Sharing the kinetic energy among the terms of the potential 0.5√r + 0.25r² + r⁶

In the continuum in three dimensions, H = −∇² + V(r) (ħ = 1, mass ½), with V(r) = 0.5√r + 0.25r² + r⁶. Bound the lowest level E for ℓ = 0, ℓ = 1 and ℓ = 3 by splitting H into three one-term problems. Errors, in brackets, are relative to the kinetic energy.

Bounds are rounded outwards (lower ones down, upper ones up), and the scaled levels ε are rounded down. Errors come from the printed numbers.

Give each term a share x of T = −∇². The lowest level of a sum is at least the sum of the lowest levels, which by scaling are 0.5^(4/5) x^(1/5) ε for 0.5√r, 0.5√x ε for 0.25r² and x^(3/4) ε for r⁶. Each ε is the level for coefficients of unit size. It depends on λ, where the centrifugal term is (λ² − ¼)/r². For r², ε = 2 + 2λ. Validated node counts bound ε from below in the other cases. The best shares make ⟨T⟩ equal in the pieces' own ground states. Next, λ²/r² can have its own shares y, so that a piece's kinetic part is proportional to x(−d²/dr² − 1/(4r²)) + yλ²/r², and its own λ is λ√(y/x). The best y make the pieces agree on ⟨1/r²⟩ too. Moments are uncertified, as is a piece's slack, which is its energy in the true state minus its lowest level. Errors are measured from the middle of the true level's interval.

For ℓ = 0, λ = 0.5, and the true level has 4.9497 < E < 4.9498, ⟨T⟩ ≈ 3.33 and ⟨1/r²⟩ ≈ 3.85. With ε = 1.83339, 3 and 4.33859, equal shares give 0.845 + 0.866 + 1.903, or E ≥ 3.61 (40%), and ⟨T⟩ ≈ 0.507, 1.30 and 4.28. Shares 0.0318, 0.0509 and 0.9173 give 0.5283 + 0.3384 + 4.0666, or E ≥ 4.933 (0.50%), with ⟨T⟩ ≈ 3.32, 3.32 and 3.32, and ⟨1/r²⟩ ≈ 5.06, 4.43 and 3.78. With both kinds of share:
term | x | y | own λ | ε | level | ⟨1/r²⟩ | share of slack
0.5√r | 0.023 | 0.0535 | 0.76258 | 1.97212 | 0.5327 | 3.86 | 55%
0.25r² | 0.045 | 0.0671 | 0.61056 | 3.22111 | 0.3417 | 3.86 | 39%
r⁶ | 0.932 | 0.8794 | 0.48569 | 4.28575 | 4.0653 | 3.86 | 6%
This sums to E ≥ 4.939 (0.32%), so y removes 36% of the error. The radial function exp(−½(r/b)²) has ⟨H⟩ ≈ 1.5/b² + 0.518526√b + 0.375b² + 13.125b⁶. At b = 0.658 that is 3.464 + 0.421 + 0.162 + 1.065, so E ≤ 5.12 (5.1%). The radial function exp(−½(r/b)^2.6) has ⟨H⟩ ≈ 2.230584/b² + 0.478412√b + 0.260223b² + 3.41934b⁶. At b = 0.817 that is 3.3418 + 0.4324 + 0.1737 + 1.0169, so E ≤ 4.965 (0.46%).

For ℓ = 1, λ = 1.5, and the true level has 9.20171 < E < 9.20172, ⟨T⟩ ≈ 6.44 and ⟨1/r²⟩ ≈ 1.54. With ε = 2.30049, 5 and 8.46549, equal shares give 1.061 + 1.443 + 3.714, or E ≥ 6.21 (46%), and ⟨T⟩ ≈ 0.636, 2.17 and 8.36. Shares 0.0185, 0.0377 and 0.9438 give 0.5949 + 0.4854 + 8.1061, or E ≥ 9.186 (0.24%), with ⟨T⟩ ≈ 6.43, 6.44 and 6.44, and ⟨1/r²⟩ ≈ 1.86, 1.72 and 1.53. With both kinds of share:
term | x | y | own λ | ε | level | ⟨1/r²⟩
0.5√r | 0.01 | 0.026 | 2.4187 | 2.63117 | 0.60162 | 1.55
0.25r² | 0.028 | 0.0465 | 1.9330 | 5.86606 | 0.49079 | 1.55
r⁶ | 0.962 | 0.9275 | 1.4729 | 8.34285 | 8.10393 | 1.55
This sums to E ≥ 9.1963 (0.084%), so y removes 66% of the error. The radial function r exp(−½(r/b)^2.7) has ⟨H⟩ ≈ 4.27857/b² + 0.537019√b + 0.375647b² + 6.96506b⁶. At b = 0.814 that is 6.4573 + 0.4845 + 0.2489 + 2.0261, so E ≤ 9.217 (0.24%).

For ℓ = 3, λ = 3.5, and the true level has 19.80472 < E < 19.80473, ⟨T⟩ ≈ 14.3 and ⟨1/r²⟩ ≈ 0.846. With ε = 2.95445, 9 and 18.9027, equal shares give 1.36 + 2.60 + 8.29, or E ≥ 12.2 (53%), and ⟨T⟩ ≈ 0.817, 3.90 and 18.7. Shares 0.00931, 0.0248 and 0.96589 give 0.6660 + 0.7087 + 18.4170, or E ≥ 19.791 (0.096%), with ⟨T⟩ ≈ 14.3, 14.3 and 14.3, and ⟨1/r²⟩ ≈ 0.951, 0.907 and 0.844. With both kinds of share:
term | x | y | own λ | ε | level | ⟨1/r²⟩
0.5√r | 0.0041 | 0.0114 | 5.8362 | 3.51483 | 0.67241 | 0.848
0.25r² | 0.016 | 0.0285 | 4.6712 | 11.3424 | 0.71736 | 0.846
r⁶ | 0.9799 | 0.9601 | 3.4645 | 18.695 | 18.41246 | 0.846
This sums to E ≥ 19.8022 (0.018%), so y removes 82% of the error. The radial function r³ exp(−½(r/b)^2.7) has ⟨H⟩ ≈ 8.68689/b² + 0.6105√b + 0.593034b² + 20.6113b⁶. At b = 0.779 that is 14.3149 + 0.5388 + 0.3599 + 4.6061, so E ≤ 19.820 (0.11%).